The Neumann gap of a polyomino of 15 squares

· · · · A · · ·
B C D E F G H I
J K L M N · · ·
· O · · · · · ·

With ∂ψ/∂n = 0 on the boundary of these 15 unit squares, the continuum −∇² has λ₁ = 0. Bound λ₂. Does the Payne–Weinberger bound for convex regions survive?

Bounds are rounded outwards (lower ones down, upper ones up). Widths come from the printed bounds.

Let m be the mean of ψ on a square. Over adjacent pairs, Σ(m − m′)² ≤ ∫|∇ψ|², and the variance within the squares is at most ∫|∇ψ|²/π². Adding the variances between and within them gives 1/λ₂ ≤ 1/a + 1/π², where a is the gap of the squares' graph Laplacian.

Dropping BJ, CK, DL and FN leaves a tree. Join every pair of squares by its path. By Cauchy–Schwarz, 15/a is at most the largest total length of the paths through one link.

link | smaller side | sizes | each side's summed distances to it | total length
EM | JKLMNO | 6, 9 | 10, 18 | 6×9 + 9×10 + 6×18 = 252
EF | AFGHI | 5, 10 | 7, 22 | 5×10 + 10×7 + 5×22 = 230
LM | JKLO | 4, 11 | 5, 28 | 4×11 + 11×5 + 4×28 = 211
KL | JKO | 3, 12 | 2, 39 | 3×12 + 12×2 + 3×39 = 177
FG | GHI | 3, 12 | 3, 33 | 3×12 + 12×3 + 3×33 = 171
DE | BCD | 3, 12 | 3, 28 | 3×12 + 12×3 + 3×28 = 156
GH | HI | 2, 13 | 1, 45 | 2×13 + 13×1 + 2×45 = 129
CD | BC | 2, 13 | 1, 40 | 2×13 + 13×1 + 2×40 = 119
HI | I | 1, 14 | 0, 58 | 14 + 58 = 72
BC | B | 1, 14 | 0, 53 | 14 + 53 = 67
JK | J | 1, 14 | 0, 52 | 14 + 52 = 66
KO | O | 1, 14 | 0, 52 | 14 + 52 = 66
AF | A | 1, 14 | 0, 38 | 14 + 38 = 52
MN | N | 1, 14 | 0, 36 | 14 + 36 = 50

So a ≥ 5/84 and λ₂ ≥ 0.0591. The full Laplacian has the diagonal (1, 2, 3, 3, 3, 4, 2, 2, 1, 2, 4, 3, 3, 2, 1). With 0.142 taken off it, the pivots are 0.858, 1.86, 2.32, 2.43, 2.45, 2.28, 1.42, 1.15, −0.0087, 1.18, 2.04, 1.90, 3.55, 5.61, 0.012. Only I's is negative, so a > 0.142 and λ₂ ≥ 0.139. From above, try a bilinear ψ with these corner values:

  ·   ·   ·   ·   7   6   ·   ·   ·
−12 −11  −8  −3   4   8  15  20  22
−12 −11  −8  −3   2   7  15  20  22
−12 −11  −9  −3   1   3   ·   ·   ·
  · −11 −11   ·   ·   ·   ·   ·   ·

Summed from A to O, ∫|∇ψ|² = (40 + 6 + 54 + 150 + 226 + 136 + 340 + 150 + 24 + 6 + 40 + 184 + 124 + 120 + 16)/6 = 808/3, ∫ψ² = (1420 + 4764 + 3276 + 1164 + 112 + 1060 + 4726 + 11100 + 15888 + 4764 + 3442 + 1282 + 82 + 438 + 3976)/36 = 28747/18 and ∫ψ = −1/4. Without its mean, ψ gives λ₂ ≤ 0.169. On triangles of diameter h, Crouzeix–Raviart elements with Liu's correction, and conforming linear ones, give these lower and upper bounds:

h | edges | lower | upper | width/upper | time
1 | 102 | 0.147 | 0.170 | 14% | 6 ms
1/2 | 384 | 0.1539 | 0.1624 | 5.2% | 10 ms
1/4 | 1488 | 0.1564 | 0.1598 | 2.1% | 30 ms
1/8 | 5856 | 0.1574 | 0.1588 | 0.88% | 0.2 s (also bounding λ₃ to λ₆)

The farthest corners are 8 apart across and 2 in height. For a convex region, Payne and Weinberger would give λ₂ ≥ π²/68 = 0.145. Here it happens to hold, since λ₂ ≥ 0.1574.